Envelope bounds from Coulomb and oscillator tangents

(a) A particle in three dimensions has H = −∇² + V with V = ln(r² + 4) (ħ²/2m = 1). E(n, ℓ) is the level with n radial nodes and angular momentum ℓ. Enclose E(0, 1), E(0, 8) and E(1, 2).
(b) As in (a), with V = 4 ln(r² + 4).
(c) As in (a), with V = 8 ln(r² + 4).

Bounds are rounded outwards (lower ones down, upper ones up). Percentage gaps come from the rounded numbers as printed.

(a) Here V′ = 2r/(r² + 4), and
  (r²V′)′ = 2r²(r² + 12)/(r² + 4)² ≥ 0
  (V′/r)′ = −4r/(r² + 4)² ≤ 0
So V is convex in −1/r and concave in r². It lies above each tangent A − Z/r, with levels A − Z²/(2n + 2ℓ + 2)², and below each tangent B + ω²r², with levels B + ω(4n + 2ℓ + 3).

E(0, 1). The best Coulomb contact solves r³V′ = 8, near r = 2.54. At r = 5/2, Z = r²V′ = 125/41 and A = V + rV′ = 50/41 + ln(41/4), so E ≥ 50/41 + ln(41/4) − (125/164)² > 2.965. For the oscillator r³V′ = 25/2 near 3.00. At r = 3, ω² = V′/(2r) = 1/13 and B = V − rV′/2 = ln 13 − 9/13, so E ≤ ln 13 − 9/13 + 5√(1/13) < 3.260.

E(0, 8). The best Coulomb contact solves r³V′ = 162, near r = 9.21. At r = 9, Z = r²V′ = 1458/85 and A = V + rV′ = 162/85 + ln 85, so E ≥ 162/85 + ln 85 − (81/85)² > 5.440. For the oscillator r³V′ = 361/2 near 9.70. At r = 10, ω² = V′/(2r) = 1/104 and B = V − rV′/2 = ln 104 − 25/26, so E ≤ ln 104 − 25/26 + 19√(1/104) < 5.546.

E(1, 2). The best Coulomb contact solves r³V′ = 32, near r = 4.39. At r = 9/2, Z = r²V′ = 729/97 and A = V + rV′ = 162/97 + ln(97/4), so E ≥ 162/97 + ln(97/4) − (729/776)² > 3.975. For the oscillator r³V′ = 121/2 near 5.82. At r = 6, ω² = V′/(2r) = 1/40 and B = V − rV′/2 = ln 40 − 9/10, so E ≤ ln 40 − 9/10 + 11√(1/40) < 4.529.

The bounds, and their gap as a share of the state's kinetic energy, are
level | lower | upper | numerical (uncertified) | kinetic energy (uncertified) | gap
E(0, 1) | 2.965 | 3.260 | 3.1624 | 0.643 | 46%
E(0, 8) | 5.440 | 5.546 | 5.4887 | 0.954 | 11%
E(1, 2) | 3.975 | 4.529 | 4.3064 | 0.832 | 67%

(b) Here V′ = 8r/(r² + 4), and
  (r²V′)′ = 8r²(r² + 12)/(r² + 4)² ≥ 0
  (V′/r)′ = −16r/(r² + 4)² ≤ 0
So V is convex in −1/r and concave in r².

E(0, 1). The best Coulomb contact solves r³V′ = 8, near r = 1.60. At r = 5/3, Z = r²V′ = 1000/183 and A = V + rV′ = 200/61 + 4 ln(61/9), so E ≥ 200/61 + 4 ln(61/9) − (250/183)² > 9.06. For the oscillator r³V′ = 25/2 near 1.84. At r = 2, ω² = V′/(2r) = 1/2 and B = V − rV′/2 = 4 ln 8 − 2, so E ≤ 4 ln 8 − 2 + 5√(1/2) < 9.86.

E(0, 8). The best Coulomb contact solves r³V′ = 162, near r = 4.87. At r = 5, Z = r²V′ = 1000/29 and A = V + rV′ = 200/29 + 4 ln 29, so E ≥ 200/29 + 4 ln 29 − (500/261)² > 16.69. For the oscillator r³V′ = 361/2 near 5.10. At r = 5, ω² = V′/(2r) = 4/29 and B = V − rV′/2 = 4 ln 29 − 100/29, so E ≤ 4 ln 29 − 100/29 + 19√(4/29) < 17.08.

E(1, 2). The best Coulomb contact solves r³V′ = 32, near r = 2.54. At r = 5/2, Z = r²V′ = 500/41 and A = V + rV′ = 200/41 + 4 ln(41/4), so E ≥ 200/41 + 4 ln(41/4) − (125/82)² > 11.86. For the oscillator r³V′ = 121/2 near 3.23. At r = 3, ω² = V′/(2r) = 4/13 and B = V − rV′/2 = 4 ln 13 − 36/13, so E ≤ 4 ln 13 − 36/13 + 11√(4/13) < 13.60.

The bounds, and their gap as a share of the state's kinetic energy, are
level | lower | upper | numerical (uncertified) | kinetic energy (uncertified) | gap
E(0, 1) | 9.06 | 9.86 | 9.679 | 1.72 | 47%
E(0, 8) | 16.69 | 17.08 | 16.898 | 3.42 | 11%
E(1, 2) | 11.86 | 13.60 | 13.068 | 2.63 | 66%

(c) Here V′ = 16r/(r² + 4), and
  (r²V′)′ = 16r²(r² + 12)/(r² + 4)² ≥ 0
  (V′/r)′ = −32r/(r² + 4)² ≤ 0
So V is convex in −1/r and concave in r².

E(0, 1). The best Coulomb contact solves r³V′ = 8, near r = 1.30. At r = 4/3, Z = r²V′ = 256/39 and A = V + rV′ = 64/13 + 8 ln(52/9), so E ≥ 64/13 + 8 ln(52/9) − (64/39)² > 16.26. For the oscillator r³V′ = 25/2 near 1.48. At r = 3/2, ω² = V′/(2r) = 32/25 and B = V − rV′/2 = 8 ln(25/4) − 72/25, so E ≤ 8 ln(25/4) − 72/25 + 5√(32/25) < 17.44.

E(0, 8). The best Coulomb contact solves r³V′ = 162, near r = 3.63. At r = 11/3, Z = r²V′ = 21296/471 and A = V + rV′ = 1936/157 + 8 ln(157/9), so E ≥ 1936/157 + 8 ln(157/9) − (10648/4239)² > 28.89. For the oscillator r³V′ = 361/2 near 3.80. At r = 4, ω² = V′/(2r) = 2/5 and B = V − rV′/2 = 8 ln 20 − 32/5, so E ≤ 8 ln 20 − 32/5 + 19√(2/5) < 29.59.

E(1, 2). The best Coulomb contact solves r³V′ = 32, near r = 2.00. At r = 2, Z = r²V′ = 16 and A = V + rV′ = 8 + 8 ln 8, so E ≥ 8 + 8 ln 8 − 2² = 4 + 8 ln 8 > 20.63. For the oscillator r³V′ = 121/2 near 2.49. At r = 5/2, ω² = V′/(2r) = 32/41 and B = V − rV′/2 = 8 ln(41/4) − 200/41, so E ≤ 8 ln(41/4) − 200/41 + 11√(32/41) < 23.46.

The bounds, and their gap as a share of the state's kinetic energy, are
level | lower | upper | numerical (uncertified) | kinetic energy (uncertified) | gap
E(0, 1) | 16.26 | 17.44 | 17.241 | 2.69 | 44%
E(0, 8) | 28.89 | 29.59 | 29.282 | 6.15 | 11%
E(1, 2) | 20.63 | 23.46 | 22.773 | 4.44 | 64%